Two-electron density-matrix bounds for singlet dibromocarbene (CBr₂), (14e, 10o)

The model geometry, chosen for the singlet, is C2v, with these bond lengths in Å: each C–Br 1.88. Angle: Br1–C–Br2 110°. H is the Coulomb Hamiltonian of 14 electrons in the 10 natural orbitals of a ¹A₁ CASSCF/cc-pVDZ solution, with 31 inner orbitals (12 a₁, 4 a₂, 4 b₁, 11 b₂) kept full. This finite model is defined by its integrals in double precision, and its lower bounds say nothing about the continuum.

Orbitals (C2v labels; main atomic weights):
1 (b₂): nonbonding; Br 4p 99%
2 (a₁): nonbonding; Br 4p 96%
3 (a₂): nonbonding π; Br 4p 100%
4 (b₁): π(C–Br); Br 4p 80%, C 2p 20%
5 (a₁): σ(C–Br); C 2s 50%, Br 4p 44%
6 (b₂): σ(C–Br); Br 4p 63%, C 2p 36%
7 (a₁): on C; C 2p 52%, C 2s 30%
8 (b₁): π*(C–Br); C 2p 79%, Br 4p 20%
9 (a₁): σ*(C–Br); Br 4p 41%, C 2p 38%
10 (b₂): σ*(C–Br); C 2p 57%, Br 4p 36%

The determinant Φ with occupations |2222222000⟩ lies at −5182.5163 hartree. E is H's lowest singlet eigenvalue, in millihartree (mEh) from there, and −E will be called the correlation energy. How closely does each positivity condition bound E, and what does it forbid?

Energy bounds are rounded outwards (lower ones down, upper ones up). The gaps and percentages that follow come from the printed numbers, and are rounded down where marked ≥.

⟨H⟩ is linear in the one- and two-electron density matrices (the moments), so its minimum under conditions that every state obeys is a lower bound, here certified in interval arithmetic. The minimizing moments are called the optimum. With annihilators a, occupations n = a†a and their total N, ⟨B†B⟩ ≥ 0 for any linear combination B of monomials aa (D), a†a† (Q) or a†a (G). For aaa (T1) or a†aa (T2), the three-electron terms cancel in ⟨B†B + BB†⟩ ≥ 0. The moments are spin-invariant, and obey the sum rules ⟨X(N − 14)⟩ = ⟨XS_z⟩ = 0 for X = 1 or a†a. So the 14 electrons form 28 singlet and 63 triplet pairs, and the 6 holes 6 and 9. The 737 distinct moments fill blocks of these sizes.
operators | A₁ | A₂ | B₁ | B₂
D, Q, spin 0 | 20 | 10 | 11 | 14
D, Q, spin 1 | 10 | 10 | 11 | 14
G, spin 0 | 30 | 20 | 22 | 28
G, spin 1 | 30 | 20 | 22 | 28
T1, spin 1/2 | 88 | 77 | 78 | 87
T1, spin 3/2 | 26 | 34 | 30 | 30
T2, spin 1/2 | 268 | 232 | 236 | 264
T2, spin 3/2 | 114 | 111 | 108 | 117

H couples Φ by V = 52 mEh to a function with occupations |2222220200⟩ that lies Δ = 263 above it, so those two alone reach about Δ/2 − √(V² + Δ²/4) = −9.9. Full CI (1,294 ¹A₁ functions) gives a state Ψ with the leading weights |2222222000⟩ 0.913, |2222220200⟩ 0.018, |2221212101⟩ 0.0074, |2222211011⟩ 0.0062, |2221221110⟩ 0.0061, |2222112011⟩ 0.0048 and occupations 1.998, 1.998, 1.989, 1.974, 1.971, 1.961, 1.927, 0.087, 0.049, 0.045. Ψ proves E ≤ −89.705 and is numerically exact, so a lower bound's gap to that is its own slack. Among cheaper upper bounds, CISD (74 functions) gives −81.9, CISDT (308 functions) gives −85.8 and CISDTQ (785 functions) gives −89.40.

In the ladder, Pauli caps each spin orbital at one electron. An eigenvalue is the least value of a condition's mean square over B with coefficients of norm 1, and the last column has those below −10⁻⁵ of the next two conditions, at each optimum.
conditions | E ≥ | gap | gap over −E | seconds | eigenvalues
D | −10803 | 10713.295 | 11943% | 0.2 | Q −5.7, G −40
D+Pauli | −8598 | 8508.295 | 9485% | 0.2 | Q −1.0, G −11
DQ | −430 | 340.295 | 379% | 0.2 | G −1.0, T1 −0.23
DG | −133.8 | 44.095 | 49% | 0.3 | Q −0.10, T1 −0.080
DQG | −99.74 | 10.035 | 11% | 0.4 | T1 −0.0077, T2 −0.012
DQG+T1 | −96.45 | 6.745 | 7.5% | 0.9 | T2 −0.0044
DQG+T2 | −90.281 | 0.576 | 0.64% | 7.7 | –
DQG+T1+T2 | −90.281 | 0.576 | 0.64% | 8.5 | –

D alone lets orbital 6 [σ(C–Br)] hold 5.74 electrons, and Pauli closes 21% of the D gap.

The D+Pauli optimum violates Q, for example on orbitals 3 [nonbonding π] and 5 [σ(C–Br)]. For B = a†₃↑a†₅↑, B†B = (1−n₃↑)(1−n₅↑) = 1 − n₃↑ − n₅↑ + n₃↑n₅↑ has the rounded mean 0.000 in Ψ, but −0.993 in that optimum. In all, Q closes 96% of the D+Pauli gap. Imposing this inequality alone gives E ≥ −8578, or 0.2% of the gain from Q. All of Q on these 2 orbitals gives E ≥ −8550, or 0.6% of that gain.

The DQ optimum violates G, for example on orbitals 9, 10 [σ*(C–Br)]. For B = a†₁₀↑a₉↑, B†B = n₉↑(1−n₁₀↑) = n₉↑ − n₉↑n₁₀↑ has the mean 0.023 in Ψ, but −0.049 in that optimum. In all, G closes 97% of the DQ gap. Imposing this inequality alone gains next to nothing. All of G on these 2 orbitals gives E ≥ −428, or 0.6% of the gain from G.

The DG optimum violates Q, for example on orbitals 4 [π(C–Br)] and 8 [π*(C–Br)]. For B = a†₄↑a†₈↑, B†B = (1−n₄↑)(1−n₈↑) = 1 − n₄↑ − n₈↑ + n₄↑n₈↑ has the rounded mean 0.000 in Ψ, but −0.017 in that optimum. In all, Q closes 77% of the DG gap. Imposing this inequality alone gives E ≥ −132.5, or 3.8% of the gain from Q. All of Q on these 2 orbitals gives E ≥ −132.3, or 4.4% of that gain.

The DQG optimum violates T1, for example on orbitals 5, 6 [σ(C–Br)], 7 [on C] and 9, 10 [σ*(C–Br)]. Take B₁ = a₁₀↑a₇↑a₅↑ and B₂ = a₉↑a₆↑a₅↑ (braces are anticommutators).
rounded mean of | Ψ | DQG
{B₁†, B₁} = n₅↑n₇↑n₁₀↑ + (1−n₅↑)(1−n₇↑)(1−n₁₀↑) = 1 − n₅↑ − n₇↑ − n₁₀↑ + n₅↑n₇↑ + n₅↑n₁₀↑ + n₇↑n₁₀↑ | 0.0139 | 0.0125
{B₂†, B₂} = n₅↑n₆↑n₉↑ + (1−n₅↑)(1−n₆↑)(1−n₉↑) | 0.0098 | 0.0081
{B₁†, B₂} = [n₅↑ + (1−n₅↑)]a†₇↑a†₁₀↑a₉↑a₆↑ = a†₇↑a†₁₀↑a₉↑a₆↑ | 0.0103 | 0.0125
In the last column the cross term's size exceeds the Cauchy–Schwarz limit √(0.0125×0.0081) = 0.0101. For B = B₁ − B₂, ⟨B†B + BB†⟩ = 0.0125 + 0.0081 − 2×0.0125 = −0.0044, against 0.0031 in Ψ. In all, T1 closes 33% of the DQG gap. Imposing this 2×2 block alone gives E ≥ −99.50, or 7.3% of the gain from T1. All of T1 on these 5 orbitals gives E ≥ −98.92, or 25% of that gain.

The DQG optimum violates T2, for example on orbitals 5 [σ(C–Br)], 7 [on C] and 8 [π*(C–Br)]. Take B₁ = a†₅↓a₈↓a₇↑ and B₂ = a†₅↓a₈↓a₅↑.
rounded mean of | Ψ | DQG
{B₁†, B₁} = (1−n₅↓)n₇↑n₈↓ + n₅↓(1−n₇↑)(1−n₈↓) = n₅↓ − n₅↓n₇↑ − n₅↓n₈↓ + n₇↑n₈↓ | 0.0130 | 0.0150
{B₂†, B₂} = n₅↑(1−n₅↓)n₈↓ + (1−n₅↑)n₅↓(1−n₈↓) | 0.0082 | 0.0014
{B₁†, B₂} = [(1−n₅↓)n₈↓ − n₅↓(1−n₈↓)]a†₇↑a₅↑ = −(n₅↓ − n₈↓)a†₇↑a₅↑ | 0.0071 | 0.0085
In the last column the cross term's size exceeds the Cauchy–Schwarz limit √(0.0150×0.0014) = 0.0046. For B = B₁ − 2B₂, ⟨B†B + BB†⟩ = 0.0150 + 4×0.0014 − 4×0.0085 = −0.0134, against 0.0174 in Ψ. In all, T2 closes 94% of the DQG gap. Imposing this 2×2 block alone gives E ≥ −99.56, or 1.9% of the gain from T2. All of T2 on these 3 orbitals gives E ≥ −99.45, or 3.1% of that gain.

The DQG+T1 optimum violates T2, for example on orbitals 5 [σ(C–Br)] and 7 [on C]. Take B₁ = a†₇↓a₇↑a₅↑ and B₂ = a†₅↓a₇↑a₅↑.
rounded mean of | Ψ | DQG+T1
{B₁†, B₁} = n₅↑n₇↑(1−n₇↓) + (1−n₅↑)(1−n₇↑)n₇↓ = n₇↓ + n₅↑n₇↑ − n₅↑n₇↓ − n₇↑n₇↓ | 0.0083 | 0.0128
{B₂†, B₂} = n₅↑(1−n₅↓)n₇↑ + (1−n₅↑)n₅↓(1−n₇↑) | 0.0046 | 0.0015
{B₁†, B₂} = −[n₅↑n₇↑ − (1−n₅↑)(1−n₇↑)]a†₅↓a₇↓ = (1 − n₅↑ − n₇↑)a†₅↓a₇↓ | 0.0058 | 0.0060
In the last column the cross term's size exceeds the Cauchy–Schwarz limit √(0.0128×0.0015) = 0.0044. For B = B₁ − 2B₂, ⟨B†B + BB†⟩ = 0.0128 + 4×0.0015 − 4×0.0060 = −0.0052, against 0.0035 in Ψ. In all, T2 closes 91% of the DQG+T1 gap. Imposing this 2×2 block alone gives E ≥ −96.38, or 1.1% of the gain from T2. All of T2 on these 2 orbitals gives E ≥ −96.38, or 1.1% of that gain.

The optima's moments, here and above, are uncertified. In this selection, n with no arrow counts both spins, and S is an orbital's spin.
rounded mean of | Ψ | DQG+T1+T2 | DQG+T1 | DQG | DQ
n₁ | 1.998 | 1.998 | 1.996 | 1.997 | 1.807
n₂ | 1.998 | 1.998 | 1.997 | 1.997 | 1.927
n₃ | 1.989 | 1.988 | 1.984 | 1.984 | 1.953
n₄ | 1.974 | 1.973 | 1.969 | 1.969 | 1.744
n₅ | 1.971 | 1.971 | 1.970 | 1.966 | 1.866
n₆ | 1.961 | 1.960 | 1.958 | 1.956 | 1.763
n₇ | 1.927 | 1.925 | 1.909 | 1.901 | 1.759
n₈ | 0.087 | 0.090 | 0.110 | 0.123 | 0.671
n₉ | 0.049 | 0.050 | 0.056 | 0.056 | 0.251
n₁₀ | 0.045 | 0.046 | 0.051 | 0.051 | 0.259
a†₈↑a†₈↓a₇↓a₇↑ | −0.133 | −0.134 | −0.143 | −0.163 | −0.099
a†₁₀↑a†₁₀↓a₆↓a₆↑ | −0.070 | −0.071 | −0.081 | −0.082 | −0.290
a†₉↑a†₉↓a₅↓a₅↑ | −0.057 | −0.058 | −0.077 | −0.089 | −0.165
S₄·S₈ | −0.013 | −0.013 | −0.012 | −0.012 | −0.111
S₆·S₁₀ | −0.010 | −0.010 | −0.009 | −0.009 | 0.004

So −90.281 ≤ E ≤ −89.705. CISD provably holds at least 81.9/99.74 ≥ 82.1% of the correlation energy by DQG, and 81.9/90.281 ≥ 90.7% by DQG+T1+T2.